Replacing the long-range repulsion in an acyclic C₁₂H₁₄ non-Kekulé diradical by a short-range lower bound

The molecule is C₁₂H₁₄, with the SMILES [CH2]C(=C)C=C([CH2])C(C=C)=CC=C. Its 12 carbons, numbered in that order, have one π orbital each, and the 11 bonds are 1–2–3, 4–5–6, 7–8–9, 10–11–12, 2–4, 5–7 and 7–10. The Hamiltonian is H = −t Σ hᵢⱼ + U Σ nᵢ↑nᵢ↓ + Σ Vᵢⱼ(nᵢ − 1)(nⱼ − 1), where hᵢⱼ = Σσ (c†ᵢσ cⱼσ + h.c.) hops along a bond. Here t = 2.4 eV and U = 11.26 eV. The geometry is idealized as flat, with bonds of 1.4 Å and 120° angles; 1–2–4–5, 2–4–5–7, 4–5–7–8, 10–7–8–9, 5–7–10–11 and 7–10–11–12 are trans. The last sum has each pair of atoms once. At r Å apart, Vᵢⱼ is Ohno's form U/√(1 + (Ur/14.4)²) rounded to 0.01 eV, which at the shortest distances gives 7.59 eV at 1.40 Å, 5.25 eV at 2.425 Å and 4.68 eV at 2.80 Å.

E₀ is the lowest energy of this finite Pariser–Parr–Pople model with 12 π electrons. How much of the repulsion can a short-range model keep, while staying below it as an operator?

Bounds are rounded outwards (lower ones down, upper ones up), and the uniform repulsion W is rounded down. Errors come from the printed numbers.

Up to one-body terms the repulsion is ½Σᵢⱼ Vᵢⱼnᵢnⱼ, with Vᵢᵢ = U. Some of its rows are:
atom 1: 11.26, 7.59, 5.25, 5.25, 3.67, 3.28, 2.87, 2.31, 2.20, 2.77, 2.20, 2.02
atom 2: 7.59, 11.26, 7.59, 7.59, 5.25, 4.68, 3.67, 2.87, 2.77, 3.28, 2.51, 2.20
atom 3: 5.25, 7.59, 11.26, 5.25, 4.68, 5.25, 3.28, 2.77, 2.87, 2.77, 2.20, 1.92
atom 4: 5.25, 7.59, 5.25, 11.26, 7.59, 5.25, 5.25, 3.67, 3.28, 4.68, 3.28, 2.77
atom 5: 3.67, 5.25, 4.68, 7.59, 11.26, 7.59, 7.59, 5.25, 4.68, 5.25, 3.67, 2.87
atom 6: 3.28, 4.68, 5.25, 5.25, 7.59, 11.26, 5.25, 4.68, 5.25, 3.67, 2.87, 2.31

Put xᵢ = nᵢ − 1, so that Σxᵢ = 0; all eigenvalues below are on such neutral vectors. If V − W is positive semidefinite on them, dropping ½x·(V − W)x can only lower the energy. This is Onsager's argument, and it leaves the repulsion W and a one-body potential. The simpler model's ground state, tried in the full H, also gives an upper bound. A uniform on-site W can be as large as V's least eigenvalue, 1.756 eV, whose charge pattern is (0.05, −0.22, 0.06, 0.33, −0.52, 0.16, 0.56, −0.29, 0.08, −0.32, 0.17, −0.05). With W = 1.75 eV, the dropped term's mean in H's numerical ground state is spread over V's eigenvectors as follows.

eigenvalue v | ⟨x²⟩ along it | ½(v − 1.75)⟨x²⟩
1.756 | 0.6599 | 0.002
2.237 | 0.5819 | 0.142
2.599 | 0.5660 | 0.240
3.041 | 0.5616 | 0.363
4.018 | 0.5002 | 0.567
4.910 | 0.2612 | 0.413
5.767 | 0.2426 | 0.487
7.536 | 0.1999 | 0.578
9.309 | 0.1385 | 0.523
14.249 | 0.0892 | 0.557
20.180 | 0.0311 | 0.287

A small semidefinite program then chooses, for each of three ranges, a W that is positive semidefinite on neutral vectors and makes that mean nearly least, and V − W ⪰ 0 is checked exactly after rounding. The longest-ranged W is not shown. The table has each entry where some W isn't 0.

atom or pair | V | W on-site | W up to one bond
1 | 11.26 | 5.75 | 5.19
2 | 11.26 | 0.35 | 5.08
3 | 11.26 | 4.80 | 5.08
4 | 11.26 | 2.50 | 4.12
5 | 11.26 | 1.59 | 3.49
6 | 11.26 | 3.09 | 3.85
7 | 11.26 | 0.87 | 3.75
8 | 11.26 | 1.89 | 4.73
9 | 11.26 | 3.97 | 5.47
10 | 11.26 | 2.95 | 4.23
11 | 11.26 | 0.40 | 3.91
12 | 11.26 | 5.36 | 6.10
1–2 | 7.59 | 0 | 1.96
2–3 | 7.59 | 0 | 1.92
2–4 | 7.59 | 0 | 1.48
4–5 | 7.59 | 0 | 0.92
5–6 | 7.59 | 0 | 1.19
5–7 | 7.59 | 0 | 1.07
7–8 | 7.59 | 0 | 1.10
7–10 | 7.59 | 0 | 1.22
8–9 | 7.59 | 0 | 2.05
10–11 | 7.59 | 0 | 0.92
11–12 | 7.59 | 0 | 1.71

Each interacting model's energy is certified by Barta's inequality in Lieb's cone of spin-reflection-positive states, in about 8.6 s. The best determinant found, with Sᶻ = 1, gives −21.609 eV, which is 1.412 eV above the last row's upper bound. Errors are measured from that bound, as shares of this correlation energy.

W | largest eigenvalue of V − W | dropped term's mean in H's state | Σ⟨nᵢ↑nᵢ↓⟩ in the simpler model | E₀ ≥ | E₀ ≤ | lower bound's error
none (Hartree) | 20.18 | 7.513 | degenerate | −32.493 | – | 671%
uniform on-site | 18.43 | 4.159 | 2.39 | −28.003 | −21.941 | 353%
on-site | 17.62 | 2.791 | 2.18 | −26.300 | −22.378 | 232%
up to one bond | 12.88 | 1.511 | 2.09 | −24.690 | −22.829 | 118%
up to two bonds | 7.82 | 0.890 | 2.01 | −23.978 | −22.942 | 68%
all of V | 0.00 | 0.000 | 1.92 | −23.022 | −23.021 | –

Cutting V off in the fluctuations x, while keeping the one-body potential, isn't safe. Taking U alone or U and the bonds' Vᵢⱼ as W leaves least eigenvalues of −9.50 and −11.78 eV in V − W, and gives energies of about −13.283 and −25.602 eV, the first of which is above E₀.